H₄³⁺ as a regular tetrahedron: a lower bound from the local energy of a combination of Slater functions

An electron moves around these fixed nuclei, with positions (x, y, z) in bohr:
  1: charge 1 at (2.5, 0, 1.77)
  2: charge 1 at (0, 2.5, −1.77)
  3: charge 1 at (0, −2.5, −1.77)
  4: charge 1 at (−2.5, 0, 1.77)
E is the ground-state energy. In atomic units, without the constant repulsion between the nuclei, H = −∇²/2 + V, where V is the sum over the nuclei of −(charge)/(distance from the nucleus). Write Δ for ∇².
A variational calculation with many Gaussians gives E ≈ −1.1897 (computed). The task is to prove a lower bound without a basis set.

Terms that are alike share a coefficient, and are written as sums:
  Σ is over all the nuclei
  Σ_K is over the pairs (1, 2), (1, 3), (1, 4), (2, 3), (2, 4) and (3, 4), 5.0 apart
  Σ_T is over the triples (1, 2, 3), (1, 2, 4), (1, 3, 4) and (2, 3, 4)
Inside a sum, a, b and d are the electron's distances from the first, second and third nucleus. So |∇a| = 1 and Δa = 2/a, and c = ∇a·∇b is the cosine of the angle between the directions to the two nuclei. Also r² = x² + y² + z².

For a positive function P, which may have cusps but no kink across a surface, the local energy of φ = P is
  W = Hφ/φ = V − ΔP/(2P).
For any state ψ, integration by parts gives ⟨ψ|H − W|ψ⟩ = ∫|∇ψ − ψ∇φ/φ|²/2 ≥ 0, so E ≥ inf W (Barta's inequality). If P is a linear combination of fixed functions, W ≥ a given bound is one linear constraint on the coefficients for each point, so the best bound comes from linear programs, and needs no integrals. Only a few constraints are active. Adding a multiple of f to P changes W at the rate ((V − W)f − Δf/2)/P. The sum of these rates, weighted by the active constraints' Lagrange multipliers, is the rate at which the best bound starts to change, so it gives the coefficient's sign. The exception is an f that outgrows P far away, as a negative coefficient would then make P negative. Limits are for ε → 0⁺. Where W diverges, the constraint is that its leading coefficient is not negative, and the rates are those of that coefficient. The rates use the printed coefficients. Multipliers and optimized values are only computed. The multipliers add up to 1, apart from those where W diverges, and negligible ones are left out. “Proved” means that P > 0 and W ≥ the bound were verified for all configurations by interval arithmetic on boxes, with 1/r as a coordinate far away, and with each pole bounded through its coefficient. Proved bounds are rounded down, and the gaps and their percentages come from the bounds and E as printed.

Far away, W tends to −k²/2 if P falls off as exp(−kr), so the bound can only approach E if k ≤ √(−2E) ≈ 1.54. Start with equal orbitals on all the nuclei, P = Σ(exp(−1.4a)). At a nucleus, W has a pole with coefficient 1.4/P minus the charge. For one nucleus of each kind:
  nucleus 1: P ≈ 1.003, coefficient 0.396
No pole is negative, and E ≥ −1.83 is proved, which leaves a gap of 0.64 to the computed E. W is lowest at (0, 0, 0), 3.1 from nuclei 1, 2, 3 and 4, which is constraint (1).

Each new term comes from a scan of simple ones, with exponents and constants sized from the variational calculation. Every candidate in turn is added, with all the coefficients roughly optimized, and is set aside if that fails or makes them very large. One of the rest is picked by how close its bound comes to the computed E, with a penalty for a long formula. The other candidates shown are sampled afterwards, favouring those that gain, but leaving out any that beat it or nearly tie. Pairs of the candidates shown are tried too, though some may be skipped. A pair is kept only if it looks clearly better than those tried that include the term picked and have no tiny coefficient. The search also tries dropping a term that it added earlier. These tries are reported only when they are adopted.

Round 1. About 30 candidates are tried for a term βf, including these:
  f = Σ_T(exp(−0.47a − 0.47b − 0.47d)).
  f = Σ_T((a + b + d) exp(−0.47a − 0.47b − 0.47d)).
  f = Σ_K((a + b) exp(−0.7a − 0.7b)), Δf = Σ_K((2/a − 1.4(a + b)/a + 2/b − 1.4(a + b)/b − 2.8(1 + c) + 0.98(1 + c)(a + b)) exp(−0.7a − 0.7b)). It outgrows P far away, so β ≥ 0.
  f = r² exp(−1.4√(3 + r²)), Δf = (6 + 1.96r⁴/(3 + r²) + 1.4r⁴/((3 + r²)√(3 + r²)) − 9.8r²/√(3 + r²)) exp(−1.4√(3 + r²)). It outgrows P far away, so β ≥ 0.
With all the coefficients optimized again:
  f | rate at (1) | best β | bound
  Σ_T(exp(−0.47a − 0.47b − 0.47d)) | 0.85 | 7.7 | −1.32
  Σ_T((a + b + d) exp(−0.47a − 0.47b − 0.47d)) | 7.3 | 0.74 | −1.29
  Σ_K((a + b) exp(−0.7a − 0.7b)) | 6.4 | 0.79 | −1.28
  r² exp(−1.4√(3 + r²)) | −4.8 | no gain (meaning under about 1% of what is left to gain)
Keep Σ_K((a + b) exp(−0.7a − 0.7b)), so that P = Σ(exp(−1.4a)) + β Σ_K((a + b) exp(−0.7a − 0.7b)).
With β = 0.8, E ≥ −1.278 is proved, which leaves a gap of 0.088.
At the optimum, the active constraint is:
  (1) (0, 1.75, −1.24), 0.92 from nucleus 2: multiplier 1

Round 2. About 30 candidates are tried for a term γf, including these:
  f = Σ(exp(−1.4a)/(5 + a)), Δf = Σ((−2.8/(a(5 + a)) + 1.96/(5 + a) − 2/(a(5 + a)²) + 2.8/(5 + a)² + 2/(5 + a)³) exp(−1.4a)).
  f = Σ(a exp(−2a)), Δf = Σ((2/a − 8 + 4a) exp(−2a)).
  f = r² exp(−1.4√(3 + r²)). It outgrows P far away, so γ ≥ 0.
  f = Σ_K((a − b)² exp(−0.7a − 0.7b)), Δf = Σ_K((4(a − b)/a − 1.4(a − b)²/a − 4(a − b)/b − 1.4(a − b)²/b + 4(1 − c) + 0.98(1 + c)(a − b)²) exp(−0.7a − 0.7b)).
With all the coefficients optimized again:
  f | rate at (1) | best γ | bound
  Σ(exp(−1.4a)/(5 + a)) | −0.0049 | −2.6 | −1.253
  Σ(a exp(−2a)) | 0.14 | 0.19 | −1.256
  r² exp(−1.4√(3 + r²)) | −0.019 | no gain
  Σ_K((a − b)² exp(−0.7a − 0.7b)) | 0.64 | 0.084 | −1.238
Keep Σ_K((a − b)² exp(−0.7a − 0.7b)), so that P = Σ(exp(−1.4a)) + β Σ_K((a + b) exp(−0.7a − 0.7b)) + γ Σ_K((a − b)² exp(−0.7a − 0.7b)).
With γ = 0.08 and β = 0.95, E ≥ −1.239 is proved, which leaves a gap of 0.049.
At the optimum, the active constraints are:
  (1) (3.5, 0, 2.5), 1.2 from nucleus 1: multiplier 0.57
  (2) (0, 1.5, −1.1), 1.2 from nucleus 2: multiplier 0.35
  (3) (0, 0, 0), 3.1 from nuclei 1, 2, 3 and 4: multiplier 0.08

Round 3. About 30 candidates are tried for a term δf, including these:
  f = Σ_K(b exp(−1.4a) + a exp(−1.4b)), Δf = Σ_K((2/b − 2.8b/a + 1.96b − 2.8c) exp(−1.4a) + (2/a − 2.8a/b + 1.96a − 2.8c) exp(−1.4b)).
  f = Σ_K(ab exp(−0.7a − 0.7b)), Δf = Σ_K((2a/b + 2b/a − 1.4a(2 + c) − 1.4b(2 + c) + 2c + 0.98ab(1 + c)) exp(−0.7a − 0.7b)). It outgrows P far away, so δ ≥ 0.
  f = Σ_K(exp(−0.7a − 1.4b) + exp(−1.4a − 0.7b)), Δf = Σ_K((−1.4/a − 2.8/b + 2.45 + 1.96c) exp(−0.7a − 1.4b) + (−2.8/a − 1.4/b + 2.45 + 1.96c) exp(−1.4a − 0.7b)).
  f = Σ_T((a + b + d) exp(−0.47a − 0.47b − 0.47d)).
  f = Σ(a exp(−2a)).
  f = Σ(exp(−2a)), Δf = Σ((4 − 4/a) exp(−2a)).
  f = Σ_K((a + b)² exp(−0.7a − 0.7b)), Δf = Σ_K((4(a + b)/a − 1.4(a + b)²/a + 4(a + b)/b − 1.4(a + b)²/b + 4(1 + c) − 5.6(1 + c)(a + b) + 0.98(1 + c)(a + b)²) exp(−0.7a − 0.7b)). It outgrows P far away, so δ ≥ 0.
With all the coefficients optimized again:
  f | rates at (1), (2), (3) | weighted sum | best δ | bound
  Σ_K(b exp(−1.4a) + a exp(−1.4b)) | 2.4, −1.6, −0.81 | 0.74 | 0.027 | −1.232
  Σ_K(ab exp(−0.7a − 0.7b)) | 0.0485, −0.127, 0.269 | 0.0047 | no gain
  Σ_K(exp(−0.7a − 1.4b) + exp(−1.4a − 0.7b)) | −0.021, 0.020, −0.010 | −0.0058 | −1.2 | −1.234
  Σ_T((a + b + d) exp(−0.47a − 0.47b − 0.47d)) | −0.0494, 0.0349, 0.204 | 0.00038 | no gain
  Σ(a exp(−2a)) | 0.15, 0.041, −0.044 | 0.096 | 0.13 | −1.227
  Σ(exp(−2a)) | −0.11, −0.089, −0.023 | −0.096 | −0.17 | −1.226
  Σ_K((a + b)² exp(−0.7a − 0.7b)) | 0.13, −0.28, 0.67 | 0.030 | no gain
Keep Σ(exp(−2a)), so that P = Σ(exp(−1.4a)) + β Σ_K((a + b) exp(−0.7a − 0.7b)) + γ Σ_K((a − b)² exp(−0.7a − 0.7b)) + δ Σ(exp(−2a)).
With δ = −0.17, γ = 0.073 and β = 0.96, E ≥ −1.227 is proved, which leaves a gap of 0.037.
At the optimum, the active constraints are:
  (1) (0, 0, 0), 3.1 from nuclei 1, 2, 3 and 4: multiplier 0.55
  (2) (1.86, 0, 1.32), 0.78 from nucleus 1: multiplier 0.35
  (3) (3.02, 0, 2.13), 0.63 from nucleus 1: multiplier 0.1
  (4) (2.5 + ε, 0, 1.77), on nucleus 1: the coefficient of 1/ε in W, multiplier 0.027

Round 4. So far k = 1.4. Try other values in P = Σ(exp(−ka)) + β Σ_K((a + b) exp(−0.5ka − 0.5kb)) + γ Σ_K((a − b)² exp(−0.5ka − 0.5kb)) + δ Σ(exp(−2a)), optimizing the coefficients for each:
  k = 1.1: set aside (meaning that the optimization failed, or made a coefficient far larger)
  k = 1.2: set aside
  k = 1.3: set aside
  k = 1.4: −1.226
  k = 1.5: set aside
So k stays at 1.4.

Round 5. About 25 candidates are tried for a term ηf, including these:
  f = Σ_K(b² exp(−1.4a) + a² exp(−1.4b)), Δf = Σ_K((6 − 2.8b²/a + 1.96b² − 5.6bc) exp(−1.4a) + (6 − 2.8a²/b + 1.96a² − 5.6ac) exp(−1.4b)). It outgrows P far away, so η ≥ 0.
  f = r² exp(−1.4√(3 + r²)). It outgrows P far away, so η ≥ 0.
  f = Σ_K(exp(−1.4b)/(2 + a) + exp(−1.4a)/(2 + b)), Δf = Σ_K((−2.8/(a(2 + b)) + 1.96/(2 + b) − 2/(b(2 + b)²) + 2.8c/(2 + b)² + 2/(2 + b)³) exp(−1.4a) + (−2.8/(b(2 + a)) + 1.96/(2 + a) − 2/(a(2 + a)²) + 2.8c/(2 + a)² + 2/(2 + a)³) exp(−1.4b)).
  f = Σ(a exp(−2a)).
  f = Σ_T((a + b + d) exp(−0.47a − 0.47b − 0.47d)).
  f = Σ_K(b exp(−1.4a) + a exp(−1.4b)).
With all the coefficients optimized again:
  f | rates at (1), (2), (3), (4) | weighted sum | best η | bound
  Σ_K(b² exp(−1.4a) + a² exp(−1.4b)) | −3.5, −13, 37, 20 | −2.2 | no gain
  r² exp(−1.4√(3 + r²)) | −0.49, −0.043, −0.057, −0.047 | −0.29 | no gain
  Σ_K(exp(−1.4b)/(2 + a) + exp(−1.4a)/(2 + b)) | −0.029, 0.042, 0.041, 0.12 | 0.0061 | 1.4 | −1.224
  Σ(a exp(−2a)) | −0.044, 0.14, 0.24, −0.69 | 0.030 | 0.041 | −1.226
  Σ_T((a + b + d) exp(−0.47a − 0.47b − 0.47d)) | 0.20, −0.083, −0.16, −0.13 | 0.061 | 0.62 | −1.212
  Σ_K(b exp(−1.4a) + a exp(−1.4b)) | −0.81, −1.3, 5.1, 4.1 | −0.28 | −0.0079 | −1.225
Keep Σ_T((a + b + d) exp(−0.47a − 0.47b − 0.47d)), so that P = Σ(exp(−1.4a)) + β Σ_K((a + b) exp(−0.7a − 0.7b)) + γ Σ_K((a − b)² exp(−0.7a − 0.7b)) + δ Σ(exp(−2a)) + η Σ_T((a + b + d) exp(−0.47a − 0.47b − 0.47d)).
With η = 0.6, δ = −0.25, γ = 0.11 and β = 0.23, E ≥ −1.213 is proved, which leaves a gap of 0.023.
At the optimum, the active constraints are:
  (1) (0, 1.1, −1.7), 1.4 from nucleus 2: multiplier 0.57
  (2) (3.9, 0, 2.8), 1.7 from nucleus 1: multiplier 0.43
  (3) (ε, 2.5, −1.77), on nucleus 2: the coefficient of 1/ε in W, multiplier 0.15

Round 6. About 20 candidates are tried for a term ζf, including these:
  f = Σ_K(b exp(−1.4a) + a exp(−1.4b)).
  f = Σ(a³ exp(−1.4a)), Δf = Σ((12a − 11.2a² + 1.96a³) exp(−1.4a)). It outgrows P far away, so ζ ≥ 0.
  f = Σ_K(exp(−0.7a − 0.7b)/(a + b)), Δf = Σ_K((−1.4/(a(a + b)) − 1.4/(b(a + b)) + 0.98(1 + c)/(a + b) − 2/(a(a + b)²) − 2/(b(a + b)²) + 2.8(1 + c)/(a + b)² + 4(1 + c)/(a + b)³) exp(−0.7a − 0.7b)).
  f = Σ(a exp(−1.4a)), Δf = Σ((2/a − 5.6 + 1.96a) exp(−1.4a)).
  f = Σ_K(b² exp(−1.4a) + a² exp(−1.4b)). It outgrows P far away, so ζ ≥ 0.
  f = Σ_K((a² − b²) exp(−4a) + (b² − a²) exp(−4b)), Δf = Σ_K((−24a + 8b²/a + 16a² − 16b² + 16bc) exp(−4a) + (8a²/b − 24b − 16a² + 16ac + 16b²) exp(−4b)).
  f = Σ_K(ab exp(−a − b)), Δf = Σ_K((2a/b + 2b/a − 4a − 4b + 2c + 2ab − 2ac − 2bc + 2abc) exp(−a − b)).
With all the coefficients optimized again:
  f | rates at (1), (2), (3) | weighted sum | best ζ | bound
  Σ_K(b exp(−1.4a) + a exp(−1.4b)) | −1.8, 1.9, 4.6 | 0.48 | 0.11 | −1.2052
  Σ(a³ exp(−1.4a)) | −0.47, 1.3, −0.27 | 0.25 | no gain
  Σ_K(exp(−0.7a − 0.7b)/(a + b)) | 0.0067, −0.0042, −0.0017 | 0.0018 | 1.2 | −1.2104
  Σ(a exp(−1.4a)) | 0.063, 0.48, −0.79 | 0.12 | 0.10 | −1.2069
  Σ_K(b² exp(−1.4a) + a² exp(−1.4b)) | −11, 23, 23 | 7.1 | 0.0039 | −1.2051
  Σ_K((a² − b²) exp(−4a) + (b² − a²) exp(−4b)) | 2.5, 3.5, −180 | −24 | −0.00060 | −1.2045
  Σ_K(ab exp(−a − b)) | 0.0229, −0.00402, −0.0813 | −0.00087 | no gain
Some of their pairs, including the one that looked best, as ζf + κg:
  f | g | best ζ, κ | bound
  Σ(a exp(−1.4a)) | Σ_K(ab exp(−a − b)) | 0.21, 1.4 | −1.1978
  Σ_K(b exp(−1.4a) + a exp(−1.4b)) | Σ_K(ab exp(−a − b)) | 0.079, 1.5 | −1.2017
  Σ_K(exp(−0.7a − 0.7b)/(a + b)) | Σ_K((a² − b²) exp(−4a) + (b² − a²) exp(−4b)) | 1.5, −0.00077 | −1.1998
  Σ(a exp(−1.4a)) | Σ_K((a² − b²) exp(−4a) + (b² − a²) exp(−4b)) | −0.016, −0.00065 | −1.2041
Keep Σ(a exp(−1.4a)) and Σ_K(ab exp(−a − b)), so that P = Σ(exp(−1.4a)) + β Σ_K((a + b) exp(−0.7a − 0.7b)) + γ Σ_K((a − b)² exp(−0.7a − 0.7b)) + δ Σ(exp(−2a)) + η Σ_T((a + b + d) exp(−0.47a − 0.47b − 0.47d)) + ζ Σ(a exp(−1.4a)) + κ Σ_K(ab exp(−a − b)).
With κ = 1.4, ζ = 0.2, η = 0.97, δ = 0.05, γ = 0.255 and β = −0.093, E ≥ −1.198 is proved, which leaves a gap of 0.0083.

So far, P = Σ(exp(−1.4a)) − 0.093 Σ_K((a + b) exp(−0.7a − 0.7b)) + 0.255 Σ_K((a − b)² exp(−0.7a − 0.7b)) + 0.05 Σ(exp(−2a)) + 0.97 Σ_T((a + b + d) exp(−0.47a − 0.47b − 0.47d)) + 0.2 Σ(a exp(−1.4a)) + 1.4 Σ_K(ab exp(−a − b))
gives E ≥ −1.198. The gap is 0.70% of the binding energy, −E.

The search went further. Those steps are left out, as each gained little or was not proved, but they did lead to a better bound. The best one proved is E ≥ −1.1972, which leaves a gap of 0.0075, and comes from
  P = Σ(exp(−1.4a)) − 0.296 Σ_K((a + b) exp(−0.7a − 0.7b)) + 0.2743 Σ_K((a − b)² exp(−0.7a − 0.7b)) + 0.07 Σ(exp(−2a)) + 1.164 Σ_T((a + b + d) exp(−0.47a − 0.47b − 0.47d)) + 0.22 Σ(a exp(−1.4a)) + 1.5 Σ_K(ab exp(−a − b)) + 0.4r² exp(−1.4√(10 + r²)).